Partition function of an Ising antiferromagnet on a random cubic graph

Spins σ = ±1 on sites a to l have H = −ΣJσσ′ over 18 bonds.
J = −1: ac, ae, ag, bh, bi, bj, cg, cj, df, dg, dk, eh, el, fi, fl, hk, ij, kl
Bound ln Z at kT = 1.

Bounds are rounded outwards (lower ones down, upper ones up), and the gaps between them come from the printed numbers.

As a trial state, keep only the tree ae, bh, cj, df, dg, dk, el, fi, hk, ij, kl. Correlations multiply along it, with t = tanh(1) = 0.7616, so the other bonds' J⟨σσ⟩ are: ac via elkdfij, −t⁸; ag via elkd, t⁵; bi via hkdf, t⁵; bj via hkdfi, −t⁶; cg via jifd, t⁵; eh via lk, t³; fl via dk, t³. Gibbs–Bogoliubov adds (2t³ + 3t⁵ − t⁶ − t⁸)/T to 12 ln 2 + 11 ln cosh(1), so ln Z ≥ 14.433. Retuning the tree's correlations gives 15.604, with ij moving most, to −0.13.

If a random tree contains each bond with probability ρ, then H is the mean of tree models with couplings J/ρ, and convexity bounds ln Z from above. With the two trees
ac, bi, bj, cg, cj, df, dg, eh, el, fl, kl
ac, ae, ag, bh, bj, dg, dk, fi, hk, ij, kl
equally likely, ln Z ≤ 12 ln 2 + 4 ln cosh(1) + 7 ln cosh(2) ≤ 19.328. Over all 7,280 spanning trees, ρ is the effective resistance: 101/182 on ag, bi; 513/910 on ac, bj, cg, ij; 15/26 on kl; 79/130 on df, eh; 557/910 on dk, el, fl, hk; 613/910 on ae, bh, dg, fi; 7/10 on cj. That gives 19.115.

Any n sites can hold Σρ ≤ n − 1, and within that limit the best ρ evens out |J|/ρ. The densest part is the whole graph, with Σ|J| = 18 for eleven tree bonds. So ln Z ≤ 12 ln 2 + 11 ln cosh(18/11) ≤ 19.103, whatever the signs.

Splitting Z by the relative signs of some spins merges them into one, which feels the sum of their fields. Each line bounds one branch's ln Z with its own best ρ, after any constant ΣJσσ′/T among the merged spins.
a = c: field −e − 2g − j; −1 + 11 ln 2 + ln cosh(2) + 9 ln cosh(5/3) ≤ 17.027
a = −c: field −e + j; 1 + 11 ln 2 + 9 ln cosh(14/9) + ln cosh(1) ≤ 17.213
a = c = l: field −2e − f − 2g − j − k; −1 + 10 ln 2 + 2 ln cosh(2) + 7 ln cosh(13/7) ≤ 16.8981
a = c = −l: field f − 2g − j + k; −1 + 10 ln 2 + ln cosh(2) + 7 ln cosh(12/7) + ln cosh(1) ≤ 15.0617
a = −c = l: field −2e − f + j − k; 1 + 10 ln 2 + ln cosh(2) + 7 ln cosh(12/7) + ln cosh(1) ≤ 17.0617
a = −c = −l: field f + j + k; 1 + 10 ln 2 + 7 ln cosh(11/7) + 2 ln cosh(1) ≤ 15.2428
a = c = l = i: field −b − 2e − 2f − 2g − 2j − k; −1 + 9 ln 2 + 8 ln cosh(17/8) ≤ 16.8065
a = c = l = −i: field b − 2e − 2g − k; −1 + 9 ln 2 + 2 ln cosh(2) + 4 ln cosh(7/4) + 2 ln cosh(1) ≤ 13.1024
a = c = −l = i: field −b − 2g − 2j + k; −1 + 9 ln 2 + 3 ln cosh(2) + 3 ln cosh(5/3) + 2 ln cosh(1) ≤ 13.1067
a = c = −l = −i: field b + 2f − 2g + k; −1 + 9 ln 2 + 4 ln cosh(2) + 2 ln cosh(3/2) + 2 ln cosh(1) ≤ 13.1168
a = −c = l = i: field −b − 2e − 2f − k; 1 + 9 ln 2 + 2 ln cosh(2) + 4 ln cosh(7/4) + 2 ln cosh(1) ≤ 15.1024
a = −c = l = −i: field b − 2e + 2j − k; 1 + 9 ln 2 + 5 ln cosh(2) + 3 ln cosh(1) ≤ 15.1647
a = −c = −l = i: field −b + k; 1 + 9 ln 2 + 3 ln cosh(4/3) + 5 ln cosh(1) ≤ 11.5294
a = −c = −l = −i: field b + 2f + 2j + k; 1 + 9 ln 2 + 3 ln cosh(2) + 3 ln cosh(5/3) + 2 ln cosh(1) ≤ 15.1067
The table sums Z over these branches and those of further splits, giving each its own retuned tree for the lower bound. The spins are picked greedily for the upper bound, in an untimed search. Gaps are relative to ln Z − 12 ln 2, which by enumeration is 7.571.
spins merged | ln Z ≥ | ln Z ≤ | gap | time
ac | 15.712 | 17.818 | 28% | 0.1 s
acl | 15.811 | 17.826 | 27% | 0.2 s
acli | 15.858 | 17.300 | 19% | 0.3 s
aclij | 15.876 | 16.060 | 2.4% | 0.5 s
aclijd | 15.885 | 15.968 | 1.1% | 0.4 s
aclijdh | 15.889 | 15.890 | 0.013% | 0.1 s

Of two rings of 3 bonds, all are frustrated; of two rings of 4 bonds, none is frustrated. Enumeration gives the levels −14 (×4), −12 (×12), −10 (×32), −8 (×112), … and ln Z = 15.889. Bethe's choice ρ = 1 gives 16.126, which the bounds already show to be too high. At other temperatures, without branching, ln Z is bounded as follows.
T | tree ≥ | exact | reweighted ≤
4 | 8.66 | 8.85 | 9.22
2 | 9.86 | 10.41 | 11.65
1/2 | 29.40 | 29.44 | 36.71
1/4 | 57.38 | 57.39 | 72.70